Weighted Anderson clusters for the spin-½ Heisenberg comb

Each cell n ∈ ℤ has spins aₙ and bₙ of length ½ (ħ = 1), and

H = Σₙ [aₙ·aₙ₊₁ + 2 aₙ·bₙ].

Bound the ground-state energy per cell, e, by sharing each coupling among its copies in a finite cluster, equally and then optimally.

Gaps and percentage ranges come from the printed, rounded bounds, and the ranges are rounded outwards (lower ends down, upper ends up).

If the translates of K add up to H, then e is at least K's lowest level. All bounds are verified and rounded outwards. On the consecutive sites a₁, b₁, a₂, equal shares give

K = a₁·a₂ + 2 a₁·b₁.

For total spin ½, with a₁ + b₁ of length 0 or 1, the matrix is [[−3/2, −√3/4], [−√3/4, 0]]. The sectors of K begin at −(3 + 2√3)/4 ≈ −1.61603 for total spin ½ (2 multiplets) and 0.75 for 3/2 (1). So e ≥ −1.617.

On the consecutive sites a₁, b₁, a₂, b₂, a₃ (written a₁…a₃), equal shares give

K = (1/2) (a₁·a₂ + a₂·a₃) + a₁·b₁ + a₂·b₂.

The sectors of K begin at −1.5842 for total spin ½ (5 multiplets), −0.705 for 3/2 (4) and 0.75 for 5/2 (1). So e ≥ −1.585.

The lowest multiplet has ⟨a₁·a₂⟩ = −0.11 and ⟨a₂·a₃⟩ = −0.25; ⟨a₁·b₁⟩ = −0.73 and ⟨a₂·b₂⟩ = −0.67. To first order, moving part of a positive coupling to a copy with a higher mean raises the level. Optimizing and rounding gives

K = 0.5 a₁·a₂ + 0.5 a₂·a₃ + 0.25 a₁·b₁ + 1.75 a₂·b₂.

The sectors of K begin at −1.5596 for total spin ½, −1.331 for 3/2 and 0.75 for 5/2. So e ≥ −1.5596. This cluster's −1.5591 in the table below uses the shares before rounding.

Matrix-product states of bond dimension χ give e ≤ −1.517 (χ = 2), −1.55159 (χ = 4) and −1.55215 (χ = 8 to 48). For 13 of the 23 clusters tried, picked by their results, the table has the lower bound with equal shares, that level's total spin, and the bound with optimized shares. A gap is the distance to −1.55215 as a fraction of |e| ≈ 1.55215.

cluster | spins | states | equal shares | total spin | gap | optimized | gap | time
a₁b₁a₂ | 3 | 8 | −1.617 | ½ | 4.2% | −1.617 | 4.2% | 0.01 s
a₁…b₂ | 4 | 16 | −1.617 | 0 | 4.2% | −1.617 | 4.2% | 0.01 s
a₁…a₃ | 5 | 32 | −1.585 | ½ | 2.1% | −1.5591 | 0.45% | 0.03 s
a₁…b₃ | 6 | 64 | −1.583 | 0 | 2.0% | −1.5591 | 0.45% | 0.03 s
a₁…a₄ | 7 | 128 | −1.574 | ½ | 1.4% | −1.5538 | 0.11% | 0.04 s
a₁…b₄ | 8 | 256 | −1.572 | 0 | 1.3% | −1.5538 | 0.11% | 0.07 s
a₁…a₅ | 9 | 512 | −1.569 | ½ | 1.1% | −1.55268 | 0.034% | 0.1 s
a₁…b₅ | 10 | 1024 | −1.567 | 0 | 0.96% | −1.55268 | 0.034% | 0.2 s
a₁…a₆ | 11 | 2048 | −1.565 | ½ | 0.83% | −1.55246 | 0.020% | 0.3 s
a₁…b₆ | 12 | 4096 | −1.564 | 0 | 0.76% | −1.55246 | 0.020% | 0.6 s
a₁…a₇ | 13 | 8192 | −1.563 | ½ | 0.70% | −1.55237 | 0.014% | 1 s
b₁…b₇ | 13 | 8192 | −1.564 | ½ | 0.76% | −1.55246 | 0.020% | 2 s
a₁…b₇ | 14 | 16384 | −1.5618 | 0 | 0.62% | −1.55237 | 0.014% | 5 s

So −1.55237 ≤ e ≤ −1.55215. The lower bound comes from the row a₁…a₇, by a separate certificate that is not printed. Optimized, a₁…a₃ already beats the −1.5618 of 14 spins with equal shares. On a₁…a₆ optimizing gains 0.01254. With the rest kept equal, reweighting aₙ·aₙ₊₁ alone recovers 50% of the unrounded gain; aₙ·bₙ alone, 77% (separate gains need not add up).

On a₁…a₇, the rounded shares below, listed from left to right, prove e ≥ −1.55240. This cluster's −1.55237 in the table above uses the shares before rounding. At the optimum, some state of the lowest level gives all copies of a term one mean. The means are uncertified.

term | copies' means at equal shares | new shares | common mean at the optimum | trial state
aₙ·aₙ₊₁ | −0.11, −0.11, −0.11, −0.11, −0.11, −0.25 | 0.07, 0.18, 0.25, 0.25, 0.18, 0.07 | −0.109 | −0.109
aₙ·bₙ | −0.74, −0.72, −0.72, −0.72, −0.72, −0.67 | 0, 0.27, 0.46, 0.53, 0.47, 0.27 | −0.721 | −0.722

The classical energy is −0.75, so fluctuations deepen it by 106.9 to 107.0%. Linear spin-wave theory gives −1.2873, above [−1.55237, −1.55215].

With coupling J on aₙ·bₙ, the cluster a₁…a₃ has these rounded best shares. The upper bounds use χ ≤ 16.

J | equal-share bound | shares of aₙ·aₙ₊₁ | aₙ·bₙ | e ≥ | e ≤
0.5 | −0.673 | 0.5, 0.5 | 0, 0.5 | −0.625 | −0.579
1 | −0.928 | 0.5, 0.5 | 0.1, 0.9 | −0.885 | −0.859
3 | −2.304 | 0.5, 0.5 | 0.25, 2.75 | −2.2869 | −2.2837
4 | −3.039 | 0.5, 0.5 | 0.25, 3.75 | −3.0266 | −3.0248